Sums of squares for a spin-½ chain with XZX, XZ, ZX and YY terms

Each site n ∈ ℤ has a spin ½, with Pauli matrices Xₙ, Yₙ, Zₙ, and

H = Σₙ [XₙZₙ₊₁Xₙ₊₂ + 2 (XₙZₙ₊₁ + ZₙXₙ₊₁) − 0.75 YₙYₙ₊₁].

Bound the ground-state energy per site, e, by writing H as a constant plus squares.

Bounds are rounded outwards (lower ones down, upper ones up). Gaps come from the printed numbers.

Term by term, e ≥ −5.75. Anticommuting terms do better, with a term shared among its translates where that helps: (X₁Z₂ + X₂Z₃)² = 2, (Z₁X₂ + Z₂X₃)² = 2 and (X₁Z₂X₃ − 0.75Y₃Y₄)² = 1.5625, so e ≥ −√2 − √2 − 1.25 ≥ −4.079.

A square A†A has a nonnegative mean, and a Pauli string's lies in [−1, 1]. Write ≃ for equality once summed over translates.
A = 12 + X₃ + 5Z₂X₃ + 8Z₃X₄ + 6X₁Z₂X₃ has A†A = 270 + 60X₁ + 10Z₂ + 24X₃ + 12X₁Z₂ + 120Z₂X₃ + 192Z₃X₄ + 144X₁Z₂X₃ ≃ 270 + 84X₁ + 10Z₁ + 12X₁Z₂ + 312Z₁X₂ + 144X₁Z₂X₃.
B = 12X₃ − 4X₂X₃ − 4iX₂Y₃ − 4iY₂Z₃ + Z₂X₃ + 8X₁Z₂X₃ has B†B = 257 + 16X₁ − 96X₂ + 24Z₂ − 32Z₃ + 192X₁Z₂ + 96X₂Z₃ − 96Y₂Y₃ − 32Z₂X₃ ≃ 257 − 80X₁ − 8Z₁ + 288X₁Z₂ − 96Y₁Y₂ − 32Z₁X₂.
The summand of H is then ≃ 0.00694 A†A + 0.00666 B†B − 3.58542 − 0.05016 X₁ − 0.01612 Z₁ − 0.00136 X₁Z₂ − 0.11064 Y₁Y₂ + 0.04784 Z₁X₂ + 0.00064 X₁Z₂X₃, so e ≥ −3.81218, after subtracting the sizes of the leftover strings.

A better choice:
C = 9 − 3X₃ + X₁Z₂ − 3Y₂Y₃ + 2Z₂X₃ + 5Z₃X₄ + X₂Z₃X₄ has C†C = 130 + 10X₂ − 12Z₂ − 54X₃ + 18X₁Z₂ − 12X₂Z₃ − 54Y₂Y₃ + 36Z₂X₃ + 90Z₃X₄ + 4X₁X₃ − 6X₁Z₂X₃ + 18X₂Z₃X₄ + 4Y₂Y₃X₄ − 6Z₂X₃X₄ + 10X₁Z₂Z₃X₄ ≃ 130 − 44X₁ − 12Z₁ + 6X₁Z₂ − 54Y₁Y₂ + 126Z₁X₂ + 4X₁X₃ + 12X₁Z₂X₃ + 4Y₁Y₂X₃ − 6Z₁X₂X₃ + 10X₁Z₂Z₃X₄.
D = 10 + 5X₄ + 5X₁Z₂ + 10X₂Z₃ − Z₂X₃ − 4iX₁Y₂Z₃ + 5X₂Z₃X₄ has D†D = 292 + 200X₄ + 180X₁Z₂ + 210X₂Z₃ − 20Y₂Y₃ − 20Z₂X₃ − 10X₁X₃ + 200X₂Z₃X₄ − 10Y₂Y₃X₄ − 10Z₂X₃X₄ + 90X₁Z₂X₄ ≃ 292 + 200X₁ + 390X₁Z₂ − 20Y₁Y₂ − 20Z₁X₂ − 10X₁X₃ + 200X₁Z₂X₃ − 10Y₁Y₂X₃ − 10Z₁X₂X₃ + 90X₁Z₂X₄.
E = 5 + 7X₄ − 8X₁Z₂ + 9X₂Z₃ − Y₂Y₃ + 4Z₂X₃ + 5Z₃X₄ − 12iX₁Y₂Z₃ has E†E = 405 + 70Z₃ + 70X₄ + 136X₁Z₂ + 274X₂Z₃ + 62Y₂Y₃ + 22Z₂X₃ + 50Z₃X₄ − 88X₁X₃ + 90X₂X₄ + 126X₂Z₃X₄ − 14Y₂Y₃X₄ + 56Z₂X₃X₄ − 112X₁Z₂X₄ − 80X₁Z₂Z₃X₄ ≃ 405 + 70X₁ + 70Z₁ + 410X₁Z₂ + 62Y₁Y₂ + 72Z₁X₂ + 2X₁X₃ + 126X₁Z₂X₃ − 14Y₁Y₂X₃ + 56Z₁X₂X₃ − 112X₁Z₂X₄ − 80X₁Z₂Z₃X₄.
The summand of H is then ≃ 0.0151 C†C + 0.00265 D†D + 0.00213 E†E − 3.59945 − 0.0147 X₁ + 0.0321 Z₁ + 0.0026 X₁Z₂ − 0.01366 Y₁Y₂ − 0.00296 Z₁X₂ − 0.03816 X₁X₃ + 0.02042 X₁Z₂X₃ − 0.00408 Y₁Y₂X₃ − 0.00218 Z₁X₂X₃ + 0.00006 X₁Z₂X₄ + 0.0194 X₁Z₂Z₃X₄, so e ≥ −3.74977, after subtracting the sizes of the leftover strings.

Matrix-product states of bond dimension χ give e ≤ −3.380 (χ = 2), −3.3940 (χ = 4) and −3.3942 (χ = 8 to 32). From its unrounded means, the best has ⟨C†C⟩ = 8.75, ⟨D†D⟩ = 14.4 and ⟨E†E⟩ = 39. With their weights these contribute 0.132 + 0.038 + 0.083 = 0.253 to its excess of about 0.356 over −3.74977, and the leftover strings the rest. The best product state found has −2.5000, which puts the correlation energy at about 0.8942. Gaps to −3.3942 below are fractions of that.

A semidefinite program finds the best squares built from all strings, of limited length, in a window of sites, with leftover terms of H bounded by their size:

most factors | most sites spanned | window | strings | e ≥ | gap | time
1 | 1 | 4 | 13 | −5.75 | 263% | 0.02 s
1 | 1 | 12 | 37 | −5.75 | 263% | 0.03 s
2 | 2 | 4 | 40 | −3.496 | 11% | 0.04 s
2 | 2 | 10 | 112 | −3.419 | 2.8% | 0.5 s
2 | 3 | 6 | 100 | −3.410 | 1.8% | 0.3 s
3 | 3 | 4 | 112 | −3.483 | 9.9% | 0.2 s
3 | 3 | 6 | 208 | −3.4015 | 0.82% | 3 s
2 | 3 | 10 | 184 | −3.3997 | 0.62% | 3 s

So −3.3997 ≤ e ≤ −3.3942. The lower bound comes from the row (2, 3, 10), by a separate certificate that is not printed. The row (2, 3, 6) falls from −3.410 to −3.418 when the squares may not use Yₙ anywhere, −3.417 without Xₙ, −3.416 without Zₙ, −3.413 without YₙXₙ₊₁, −3.413 without XₙYₙ₊₁, −3.413 without XₙZₙ₊₁, −3.413 without ZₙXₙ₊₁ and −3.412 without XₙXₙ₊₁. Other strings, which it uses no more than these, were not tested.

uncertified mean | best row's optimum | trial state
XₙZₙ₊₁Xₙ₊₂ | −0.607 | −0.616
XₙZₙ₊₁ | −0.619 | −0.616
ZₙXₙ₊₁ | −0.619 | −0.616
YₙYₙ₊₁ | 0.424 | 0.420
Xₙ | 0.523 | 0.534
Zₙ | −0.424 | −0.434
XₙXₙ₊₂ | 0.374 | 0.371
YₙYₙ₊₁Xₙ₊₂ | 0.342 | 0.349
ZₙXₙ₊₁Xₙ₊₂ | −0.319 | −0.325